Quantum Max Cut on a polyhedron of 9 triangles and 3 pentagons

On 11 qubits, hᵢⱼ = (1 − SWAPᵢⱼ)/2 projects on a singlet. Bound the top eigenvalue λ of Σ hᵢⱼ over the 21 edges 1–2, 1–5, 1–7, 2–3, 2–5, 2–10, 3–4, 3–5, 4–5, 4–6, 4–9, 5–6, 5–7, 6–7, 7–8, 8–9, 8–10, 8–11, 9–10, 9–11, 10–11.

Bounds are rounded outwards (lower ones down, upper ones up). Percentages come from the printed bounds, and the share of λ that the matching achieves is rounded down.

Any state's score bounds λ from below. A maximum cut, {1,3,4,7,10,11} | {2,5,6,8,9}, misses 1–7, 2–5, 3–4, 5–6, 8–9, 10–11, and scores 15/2 as a product state. Singlets on the matching 2–10, 3–5, 4–9, 6–7, 8–11 leave 1/4 on the other edges, and score 5 + 16/4 = 9.

From above, a star of d edges has Σh ≤ (d+1)/2, so the positive parts of 2⟨h⟩ − 1 form a fractional matching. Its dual, yᵢ + yⱼ ≥ 1 with y = 1/2 on every vertex, gives λ ≤ (21 + 5.5)/2 = 13.25.

Squares of Hermitian operators are nonnegative, and expand by h² = h and {hᵢⱼ, hᵢₖ} = (hᵢⱼ + hᵢₖ − hⱼₖ)/2. Images are under the 6 symmetries generated by (2 7)(3 6)(8 10) and (1 3)(4 7)(8 9).
  (8 − 4(h₁,₂ + h₂,₃) − 3(h₂,₅ + h₂,₁₀))² = 64 − 28(h₁,₂ + h₂,₃) − 22.5(h₂,₅ + h₂,₁₀) − 8h₁,₃ − 6(h₁,₅ + h₁,₁₀ + h₃,₅ + h₃,₁₀) − 4.5h₅,₁₀, weight 10, 3 images
  (7 − 3(h₁,₅ + h₃,₅ + h₅,₆) − (h₂,₅ + h₄,₅ + h₅,₇))² ≤ 49 − 19.5(h₁,₅ + h₃,₅ + h₅,₆) − 7.5(h₂,₅ + h₄,₅ + h₅,₇) − 1.5(h₁,₂ + h₁,₇ + h₂,₃ + h₃,₄ + h₄,₆ + h₆,₇) (non-edges dropped), weight 9
  (9 − 3h₂,₁₀ − 5(h₈,₁₀ + h₉,₁₀ + h₁₀,₁₁))² = 81 − 22.5h₂,₁₀ − 32.5(h₈,₁₀ + h₉,₁₀ + h₁₀,₁₁) − 7.5(h₂,₈ + h₂,₉ + h₂,₁₁) − 12.5(h₈,₉ + h₈,₁₁ + h₉,₁₁), weight 3, 3 images
  (3 − 2(h₈,₉ + h₈,₁₁ + h₉,₁₁))² = 9 − 6(h₈,₉ + h₈,₁₁ + h₉,₁₁), weight 10, 3 images
The weighted sum is ≥ 0, with constant 3×10×64 + 9×49 + 3×3×81 + 3×10×9 = 3360. Dropping non-edges, each coefficient of −h should reach 293:
  1–2, 1–7, 2–3, 3–4, 4–6, 6–7: 10×28 + 9×1.5 = 293.5
  1–5, 3–5, 5–6: 2×10×6 + 9×19.5 = 295.5
  2–5, 4–5, 5–7: 10×22.5 + 9×7.5 = 292.5, short by 0.5 each
  2–10, 4–9, 7–8: 10×22.5 + 3×22.5 = 292.5, short by 0.5 each
  8–9, 8–10, 9–10: 3×12.5 + 2×3×32.5 + 10×6 = 292.5, short by 0.5 each
  8–11, 9–11, 10–11: 2×3×12.5 + 3×32.5 + 2×10×6 = 292.5, short by 0.5 each
Since h ≤ 1, λ ≤ (3360 + 6)/293 < 11.4881.

Diagonalization certifies 10.1788 ≤ λ ≤ 10.1789. Measured from the lower end, the stars are 30% off and these squares 13%. At level k of a hierarchy, a semidefinite program finds the best sum of squares of degree-k polynomials in Paulis or swaps:
  Pauli level 1 (16 moments): λ ≤ 13.2700, 30% off
  swap level 1 (208 moments, 0.1 s): λ ≤ 10.6905, 5.0% off
  Pauli level 2 (208 moments, 0.4 s): λ ≤ 10.4909, 3.1% off
  swap level 1 plus products of two edges (1000 moments, 8 s): λ ≤ 10.1982, 0.19% off

Uncertified ⟨h⟩ at swap level 1 (in brackets, the top eigenstate), for one edge of each symmetry class: 0.61 (0.51) on 1–2, 0.59 (0.64) on 1–5, 0.19 (0.16) on 2–5, 0.63 (0.80) on 2–10, 0.41 (0.22) on 8–9, 0.51 (0.56) on 8–11. The relaxation puts 17.846 on the 55 pairs within {1…11}, where a total spin ≥ 1/2 allows (11 − 1)(11 + 3)/8 = 17.5. That constraint alone gives 10.5882, closing 20% of the gap.

Total spin 11/2 scores 0. For each lower total spin S, the top eigenvalue, and its bound from swap level 1 with ⟨hS²⟩ = S(S+1)⟨h⟩ imposed:
  S = 9/2, irrep [10,1], dimension 11 − 1 = 10: x/2 ≈ 3.569, where x⁴ − 18x³ + 111x² − 262x + 165 = 0; bound 3.578
  S = 7/2, irrep [9,2], dimension 55 − 11 = 44: 6.185; bound 6.397
  S = 5/2, irrep [8,3], dimension 165 − 55 = 110: 8.127; bound 8.519
  S = 3/2, irrep [7,4], dimension 330 − 165 = 165: 9.555; bound 9.899
  S = 1/2, irrep [6,5], dimension 462 − 330 = 132: 10.179; bound 10.589
Only S = 1/2 has a bound reaching λ.

By the printed squares alone, the matching achieves 9/11.4881 ≥ 78.3% of λ.